A sum of squares for three coupled anharmonic coordinates

(a) A particle in three dimensions has H = −∇² + V with V = 2x⁴ + 2x²y² + 9x²z² + y⁴/2 + z⁴ − x²/4 + z²/4 (ħ²/2m = 1). E₀ is its lowest energy. Enclose E₀ between a sum of squares and a Gaussian.
(b) As in (a), with V = 2x⁴ + 2x²y² + 9x²z² + y⁴/2 + z⁴ − x²/4 + 2z².
(c) As in (a), with V = 2x⁴ + 2x²y² + 9x²z² + y⁴/2 + z⁴ − x²/4 + 9z².

Bounds are rounded outwards (lower ones down, upper ones up). Gaps and percentages come from the rounded numbers as printed.

(a) For any real vector field W, H = ΣAᵢ†Aᵢ + U with Aᵢ = ∂ᵢ + Wᵢ and U = V + div W − |W|². So E₀ ≥ min U.

W = (x, y, z) has div W = 3 and |W|² = x² + y² + z², so
  U = 2x⁴ + 2x²y² + 9x²z² + y⁴/2 + z⁴ − 5x²/4 − y² − 3z²/4 + 3
    = 2(x² + y²/4 + z²/4 − 5/16)² + (3/8)(y² − z²/3 − 11/12)² + (5/6)(z² − 2/5)² + x²y² + 8x²z² + 377/160
and E₀ ≥ 377/160 > 2.35.

W = (5x/3, y, 4z/3) has div W = 4 and |W|² = 25x²/9 + y² + 16z²/9, so
  U = 2x⁴ + 2x²y² + 9x²z² + y⁴/2 + z⁴ − 109x²/36 − y² − 55z²/36 + 4
    = 2(x² + 3y²/10 + 11z²/20 − 109/144)² + (8/25)(y² − 33z²/32 − 55/384)² + (7/128)(z² + 11/28)² + 4x²y²/5 + 34x²z²/5 + 6439/2268
and E₀ ≥ 6439/2268 > 2.83.

Upper bound. Let ψ² be Gaussian with variances (α, β, δ) and mean 0, so that its kinetic energy is 1/(4α) + 1/(4β) + 1/(4δ). Here ⟨V⟩ = 6α² + 2αβ + 9αδ + 3β²/2 + 3δ² − α/4 + δ/4. With α = 1/5, β = 2/5 and δ = 3/10, E₀ ≤ (5/4 + 5/8 + 5/6) + (6/25 + 4/25 + 27/50 + 6/25 + 27/100 − 1/20 + 3/40) = 251/60 < 4.19.

So 2.83 ≤ E₀ ≤ 4.19, a gap of 33% of the zero-point energy (4.09). Numerically (uncertified) E₀ ≈ 4.084. On the same scale the lower bounds 2.35 and 2.83 miss it by 42% and 31%, and the upper by 2.6%.

(b) W = (x, y, z) has div W = 3 and |W|² = x² + y² + z², so
  U = 2x⁴ + 2x²y² + 9x²z² + y⁴/2 + z⁴ − 5x²/4 − y² + z² + 3
    = 2(x² + y²/4 − z²/4 − 5/16)² + (3/8)(y² − z² − 11/12)² + z⁴/2 + x²y² + 10x²z² + y²z² + 239/96
and E₀ ≥ 239/96 > 2.48.

W = (3x/2, y, 7z/4) has div W = 17/4 and |W|² = 9x²/4 + y² + 49z²/16, so
  U = 2x⁴ + 2x²y² + 9x²z² + y⁴/2 + z⁴ − 5x²/2 − y² − 17z²/16 + 17/4
    = 2(x² + y²/4 + z²/2 − 5/8)² + (3/8)(y² − 2z²/3 − 1/2)² + (1/3)(z² − 3/32)² + x²y² + 7x²z² + 3453/1024
and E₀ ≥ 3453/1024 > 3.37.

Upper bound. Here ⟨V⟩ = 6α² + 2αβ + 9αδ + 3β²/2 + 3δ² − α/4 + 2δ. With α = 1/5, β = 2/5 and δ = 1/5, E₀ ≤ (5/4 + 5/8 + 5/4) + (6/25 + 4/25 + 9/25 + 6/25 + 3/25 − 1/20 + 2/5) = 919/200 < 4.60.

So 3.37 ≤ E₀ ≤ 4.60, a gap of 27% of the zero-point energy (4.52). Numerically (uncertified) E₀ ≈ 4.511. On the same scale the lower bounds 2.48 and 3.37 miss it by 45% and 25%, and the upper by 2.0%.

(c) W = (x, y, z) has div W = 3 and |W|² = x² + y² + z², so
  U = 2x⁴ + 2x²y² + 9x²z² + y⁴/2 + z⁴ − 5x²/4 − y² + 8z² + 3
    = 2(x² + y²/4 − z²/4 − 5/16)² + (3/8)(y² − z² − 11/12)² + z⁴/2 + x²y² + 10x²z² + y²z² + 7z² + 239/96
and E₀ ≥ 239/96 > 2.48.

W = (8x/5, y, 16z/5) has div W = 29/5 and |W|² = 64x²/25 + y² + 256z²/25, so
  U = 2x⁴ + 2x²y² + 9x²z² + y⁴/2 + z⁴ − 281x²/100 − y² − 31z²/25 + 29/5
    = 2(x² + 5y²/16 + z²/2 − 281/400)² + (39/128)(y² − 40z²/39 − 1/5)² + (7/39)(z² + 39/350)² + 3x²y²/4 + 7x²z² + 3359/700
and E₀ ≥ 3359/700 > 4.79.

Upper bound. Here ⟨V⟩ = 6α² + 2αβ + 9αδ + 3β²/2 + 3δ² − α/4 + 9δ. With α = 1/5, β = 2/5 and δ = 3/20, E₀ ≤ (5/4 + 5/8 + 5/3) + (6/25 + 4/25 + 27/100 + 6/25 + 27/400 − 1/20 + 27/20) = 6983/1200 < 5.82.

So 4.79 ≤ E₀ ≤ 5.82, a gap of 18% of the zero-point energy (5.75). Numerically (uncertified) E₀ ≈ 5.745. On the same scale the lower bounds 2.48 and 4.79 miss it by 57% and 17%, and the upper by 1.3%.